Jaynes–Cummings–Hubbard model on the dimerized chain at filling 1

Each site of the infinite dimerized chain (odd and even bonds alternate) holds any number of photons a, and one two-level atom with lowering operator σ, so that n = a†a + σ†σ counts excitations. A site has 1 odd bond and 1 even bond.
H = −Σ_odd K_ij − 2 Σ_even K_ij + Σ u_i, with K_ij = a_i†a_j + h.c. and u = −8(a†σ + σ†a).
Bound e, the lowest energy per site at mean density ⟨n⟩ = 1.

Bounds and percentage ranges are rounded outwards (lower ends down, upper ends up). Gaps and other percentages come from the printed numbers.

Anderson's bound writes H as a sum of overlapping cluster Hamiltonians h, each at least its lowest level. A chemical potential handles the density: replacing u by v = u + 7n shifts e by 7. Each h conserves N = Σ n, so small N can be diagonalized (levels at or near the minimum are rounded down, to certified floors). For the tail of large N, h is bounded by a sum of one-site floors, since ±K_ij ≤ n_i + n_j, and a tangent to the lower polariton, −8√n, gives u ≥ −6 − (8/3)n.
An odd bond has h = −K₁₂ + (1/3)(v₁ + v₂). On |σ, σ⟩, |a, σ⟩, |a, a⟩, |aσ, 0⟩, |a², 0⟩ (symmetrized) it is [14/3, −(8/3)√2, 0, 0, 0; −(8/3)√2, 14/3, −(8/3)√2, −1, 0; 0, −(8/3)√2, 14/3, 0, −2; 0, −1, 0, 14/3, −(8/3)√2; 0, 0, −2, −(8/3)√2, 14/3]. For N = 0…5 the lowest levels are 0, −0.88, −1.3718, −1.304, −1.016, −0.596. For whole n the floor is (4/9)n − 2 ≥ 0.44n − 2 on each end, so h ≥ 0.44N − 4, which is at least −1.36 from N = 6 on.
An even bond has 2 times the h of an odd bond.
So e ≥ −7 + 1/2 × (−1.3718) + 1/2 × (−2.7436) ≥ −9.058.

For the star of bonds around a site, let h be 0.59u + 4.41n at the centre, plus 0.1u + 0.98n − 0.5K for its odd neighbour, plus 0.31u + 2.46n − K for its even neighbour. For N = 0…5 the lowest levels are 0, −0.789, −1.0802, −1.071, −0.84, −0.491, and none is below −0.070 from there to N = 23. For whole n the floor is (401/300)n − 3.54 ≥ 0.21n − 3.54 on the centre, (16/75)n − 0.6 ≥ 0.21n − 0.6 on one tip and (19/30)n − 1.86 ≥ 0.21n − 1.86 on one tip, so h ≥ 0.21N − 6, which is at least −0.96 from N = 24 on. The stars add up to H with u replaced by u + 7.85n, so e ≥ −7.85 − 1.0802 ≥ −8.931.

Trial states bound e from above. The best Gutzwiller product of one-site states that was found has probabilities P(0), P(1), … ≈ 0.209, 0.604, 0.165, 0.020, 0.002, <0.001, … with |⟨a⟩| = 0.76 and |⟨σ⟩| = 0.42. From its unrounded amplitudes, on-site energy −6.945 and hopping −1.726 give e ≤ −8.671. Products of clusters of 2 sites, holding all the even bonds, give −8.742. Matrix-product states of bond dimension 2, 4, 8 and 12 give −8.767, −8.797, −8.801 and −8.801.

In the table, a cluster's bonds first have equal weights within a class, each with its share of its ends. Then each u, n and bond gets its own weight. The chemical potential is optimized for every entry. Sectors up to the listed N are certified one by one, on symmetric states, which hold the lowest level by Perron–Frobenius. An asterisk means that the tail's floor is reached, so a higher N could do better. Gaps from the reweighted bounds to −8.801 are relative to T = 1.63, the size of the hopping energy in the matrix-product state.
clusters | sites | N ≤ | states in the largest sector | e ≥ (equal) | e ≥ (reweighted) | gap | seconds
bonds | 2, 2 | 18 | 37 | −9.058 | −9.058 | 16% | 0.1
stars | 3 | 23 | 2118 | −8.930 | −8.921 | 7.4% | 1
4 consecutive sites | 4, 4 | 30 | 36110 | −8.889 | −8.874* | 4.5% | 32

For the 4 consecutive sites, leaving the weights of n, of u or of the bonds unoptimized gives −8.885, −8.887 or −8.884. With all weights free, also making equivalent sites agree on every P(n) up to n = 4 gives −8.870. Thus −8.870 ≤ e ≤ −8.801, and the Gutzwiller bound is too high by 7.9% to 13% of T.

With the hopping scaled by s, using reweighted stars:
s | e ≥ | Gutzwiller e ≤
1/4 | −8.055 (limited by the tail) | −8.000
1/2 | −8.232 (limited by the tail) | −8.021
3/4 | −8.532 (limited by the tail) | −8.278
5/4 | −9.369 | −9.129
3/2 | −9.854 | −9.626
2 | −10.902 | −10.698
As e is concave in s, the true hopping energy at s = 1 is at least (−10.902 + 8.801)/1 = −2.101 and at most (−8.801 + 8.232)/0.5 = −1.138.